Six spin-½ bosons on Haldane's sphere at 2l = 4 with V₀ repulsion, total spin 0

N = 6 spin-½ bosons share the 5 orbitals of one Landau level on a sphere, a finite shell with l = 2. That is the value 2l = N − 2 of the Moore–Read ν = 1 state. With n_m the number of pairs of angular momentum 2l − m (spin triplets for even m, singlets otherwise), and Haldane's pseudopotentials V_m as coefficients,
H = n₀.
Bound the lowest energy E with total spin S = 0.

Bounds are rounded outwards (lower ones down, upper ones up), and the certificate's constant down. Gaps come from the printed numbers.

The 5 numbers n_m ≥ 0 sum to 15, of which S(S + 1)/2 + 3N(N − 2)/8 = 9 are triplets. Spread evenly over the pair states they give 5.400, the mean energy of all 175 states with S = S_z = 0. The best S = 0 vector in 119 occupation states (30 ms) gives E ≤ 2.866. Gaps to the upper bound are given as shares of the 2.534 gained below that mean.

Minimizing ⟨H⟩ over mean n_m, under conditions that every state obeys, bounds E from below. The rank-k density multipole has the square G_k = 6 + 2 Σ R_k(m) n_m ≥ 0, where the 6j symbol in R_k(m) = 5(−1)^m{2 2 4−m; 2 2 k} makes it a polynomial in x = (4 − m)(5 − m)/12 − 1: R₁ = x, R₂ = (12 x² + x − 4)/7. The spin density gives G′_k = 18 + 2 (Σ_triplet − 3 Σ_singlet) R_k n_m ≥ 0.
With G₁ alone, the minimum 1.285 has n₀ = 9/7, n₁ = 6 and n₂ = 54/7, where R₁ ≈ 0.667, 0, −0.500 and G₁ = 0.
With G₁ and G₂ alone, the minimum 1.800 has n₀ = 1.8, n₁ = 6, n₂ = 6 and n₄ = 1.2, where R₂ ≈ 0.286, −0.571, −0.214, 1.000 and G₁ = G₂ = 0.
Each row gives the bound, and the multipole that its minimum violates most (relative to its constant term), both from unrounded n_m.
conditions | E ≥ | gap | worst multipole | time
G_k, k ≤ 1 | 1.285 | 62% | G₂ = −3.4 | <1 ms
G_k, k ≤ 2 | 1.800 | 42% | all ≥ 0 | <1 ms
all G_k, G′_k | 1.800 | 42% | all ≥ 0 | <1 ms

A rounded certificate for the full linear program subtracts
0.364 G₁ + 0.15 G₂ + 0.257 (triplets − 9)
from H, leaving the constant −0.77100 and pair energies ≥ 0.17100. So E ≥ 15·0.17100 − 0.77100 ≥ 1.794. The best trial state's excess of 1.072 over that sits, by unrounded values, in G₁ (68%) and G₂ (29%), with the other 3% in smaller terms. The unrounded certificate, which isn't printed, proves the stronger 1.800.

In all, 1.800 ≤ E ≤ 2.866, with the lower bound from the unrounded certificate.

The mean n_m at each optimum, and the structure factor from all the unrounded n_m (uncertified):
m | x | spread evenly | linear program | best trial
0 | 0.67 | 5.40 | 1.80 | 2.87
1 | 0 | 4.20 | 6.00 | 5.89
2 | −0.50 | 3.00 | 6.00 | 4.63
3 | −0.83 | 1.80 | 0 | 0.11
4 | −1.00 | 0.60 | 1.20 | 1.51
G_k/6 for k = 1, …, 4, linear program: 0, 0, 1.07, 1.83.
Best trial: 0.33, 0.34, 0.74, 1.79.

The same conditions, spin by spin:
S | E ≥ | E ≤
0 | 1.800 | 2.866
1 | 2.057 | 2.718
2 | 2.571 | 3.522
3 | 3.857 | 3.858
The ground state must have S = 0, 1 or 2. A Zeeman term −B S_z forces S = 3 when B > 1.287, and can't when 0 ≤ B < 0.569.